Supersymmetric fermions on a ring of seven sites

Spinless fermions may not occupy both ends of a bond, and the bonds are 1–2, 1–7, 2–3, 3–4, 4–5, 5–6, 6–7. Pᵢ projects on the states with all neighbours of i empty, and H = Σᵢ λᵢ²Pᵢ + Σ λᵢλⱼ(Pᵢc†ᵢcⱼPⱼ + h.c.), the second sum over bonds. Find the lowest eigenvalue E₀, and the particle numbers N at which it occurs, for
  λ = (1, 1, 1, 1, 1, 1, 1)

Q = Σ λᵢcᵢPᵢ has Q² = 0 and QQ† + Q†Q = H. So H ≥ 0, and Q pairs every state of positive energy with one of the other parity. Counting configurations by N gives Witten's index 1 − 7 + 14 − 7 = 1, so E₀ = 0. With kets listing the occupied sites, created in ascending order, Q|i⟩ = λᵢ|∅⟩ and
  Q|13⟩ = −|1⟩ + |3⟩; Q|14⟩ = −|1⟩ + |4⟩; Q|15⟩ = −|1⟩ + |5⟩; Q|16⟩ = −|1⟩ + |6⟩; Q|24⟩ = −|2⟩ + |4⟩; Q|25⟩ = −|2⟩ + |5⟩; Q|26⟩ = −|2⟩ + |6⟩; Q|27⟩ = −|2⟩ + |7⟩; Q|35⟩ = −|3⟩ + |5⟩; Q|36⟩ = −|3⟩ + |6⟩; Q|37⟩ = −|3⟩ + |7⟩; Q|46⟩ = −|4⟩ + |6⟩; Q|47⟩ = −|4⟩ + |7⟩; Q|57⟩ = −|5⟩ + |7⟩
  Q|135⟩ = |13⟩ − |15⟩ + |35⟩; Q|136⟩ = |13⟩ − |16⟩ + |36⟩; Q|146⟩ = |14⟩ − |16⟩ + |46⟩; Q|246⟩ = |24⟩ − |26⟩ + |46⟩; Q|247⟩ = |24⟩ − |27⟩ + |47⟩; Q|257⟩ = |25⟩ − |27⟩ + |57⟩; Q|357⟩ = |35⟩ − |37⟩ + |57⟩
On N = 1 to 3, Q has the ranks 1, 6, 7, whatever the λ, as rescaling each ket by the product of its λᵢ shows. A sector has as many zero-energy states as configurations, minus the ranks of Q into it and out of it. At N = 2 the number of zero-energy states is 14 − 6 − 7 = 1, namely |13⟩ − 2|14⟩ + 2|15⟩ − |16⟩ + |24⟩ − 2|25⟩ + 2|26⟩ − |27⟩ + |35⟩ − 2|36⟩ + 2|37⟩ + |46⟩ − 2|47⟩ + |57⟩. On that state Q gives the coefficients −1 + 2 − 2 + 1 on |1⟩, −1 + 2 − 2 + 1 on |2⟩, 1 − 1 + 2 − 2 on |3⟩, −2 + 1 − 1 + 2 on |4⟩, 2 − 2 + 1 − 1 on |5⟩, −1 + 2 − 2 + 1 on |6⟩, −1 + 2 − 2 + 1 on |7⟩, and Q† gives 1 − 2 + 1 on |135⟩, 1 + 1 − 2 on |136⟩, −2 + 1 + 1 on |146⟩, 1 − 2 + 1 on |246⟩, 1 + 1 − 2 on |247⟩, −2 + 1 + 1 on |257⟩, 1 − 2 + 1 on |357⟩. All these sums vanish. So E₀ = 0, and it occurs only at N = 2.